Slowest relaxation of a stirred mixture of 4 species

N particles react by
2A ⇌ B + D, k = 18 forward, 8 back
A + B ⇌ A + D, k = 3 forward, 3 back
A + C ⇌ 2C, k = 6 forward, 4 back
A + D ⇌ B + D, k = 9 forward, 6 back
B + C ⇌ 2D, k = 3 forward, 3 back
2C ⇌ 2D, k = 2 forward, 2 back
at rates k·nn′/N, or k·n(n − 1)/N for like reactants. Bound the master equation's least nonzero decay rate Δ, over all compositions, as N → ∞.

All bounds are rounded outwards (lower ones down, upper ones up). The percentage width comes from the printed bounds.

Write dp/dt = −Hp/N. Detailed balance holds at A:B:C:D = 2:3:3:3, so H is similar to a sum of positive terms hᵢⱼ, one for each pair of particles. Two particles: H = [[36,0,0,−8], [0,3,−3,0], [0,−3,12,−6], [−36,0,−9,14]] on AA,AB,AD,BD; H = [[6,0,−8,0], [0,3,0,−6], [−6,0,12,−4], [0,−3,−4,10]] on AC,BC,CC,DD; and H = 0 on any other pair. So a pair term has norm at most 45.605.

Upper bounds. The fractions obey a′ = −36a² − 6ac − 9ad + 22bd + 4c², b′ = 18a² − 3ab + 12ad − 3bc − 14bd + 3d², c′ = 6ac − 3bc − 8c² + 7d², d′ = 18a² + 3ab − 3ad + 6bc − 8bd + 4c² − 10d². Near an equilibrium, linear observables are eigenfunctions up to an error of order 1/√N, so each nonzero eigenvalue x of the linearized dynamics is at least Δ. Among the species present, its matrix is minus the Jacobian. For absent species it is instead minus the rate matrix of one such particle in that background, which counts as lost when a reaction leaves two of them. For example, by composition A:B:C:D,
0:1:0:0 has [[3,0,0,0], [0,0,0,0], [0,0,3,0], [0,0,0,14]], x(x − 3)²(x − 14) = 0, so Δ ≤ 3.
2:3:3:3 has [[189,−66,−12,−48], [−99,57,9,0], [−18,9,45,−42], [−72,0,−42,90]]/11, x(121x³ − 4191x² + 35982x − 61506) = 0, so Δ ≤ 2.271.

Lower bounds. H² sums products of pair terms that coincide (≥ 0), share one particle (T) or are disjoint (R ≥ 0). If T + tR ≥ κH for n particles and some fixed t, averaging over the n-subsets of N particles gives T + tR(n − 3)/(N − 3) ≥ κH(N − 2)/(n − 2). For large N the left side is at most H², so Δ ≥ κ/(n − 2).

Lower bounds on Δ as n grows. Knabe's version uses only the n-particle gap ε and the pair term's norm, and the other columns are κ/(n − 2):
n | largest matrix | gap ε of H ≥ | Knabe (ε − 45.605)/(n − 2) | t = 0 | t = 1 | t = 100 | seconds
3 | 19 | 1.163 | none | fails (≈ −17) | fails (≈ −17) | fails (≈ −17) | 0.02
4 | 34 | 3.051 | none | fails (≈ −8.5) | fails (≈ −6.4) | fails (≈ −1.3) | 0.02
5 | 55 | 4.771 | none | fails (≈ −5.3) | fails (≈ −3.5) | 1.77 | 0.03
7 | 119 | 8.693 | none | fails (≈ −2.9) | fails (≈ −1.3) | 2.15 | 0.06
10 | 285 | 15.55 | none | fails (≈ −1.5) | 0.0541 | 2.224 | 0.5

So 2.224 ≤ Δ ≤ 2.271, a width of 2.1% of the upper bound. A worst state (uncertified) at n = 10, t = 100 has mean composition 17:30:28:25%, against 18:27:27:27% (100% in all before rounding) for the best equilibrium above.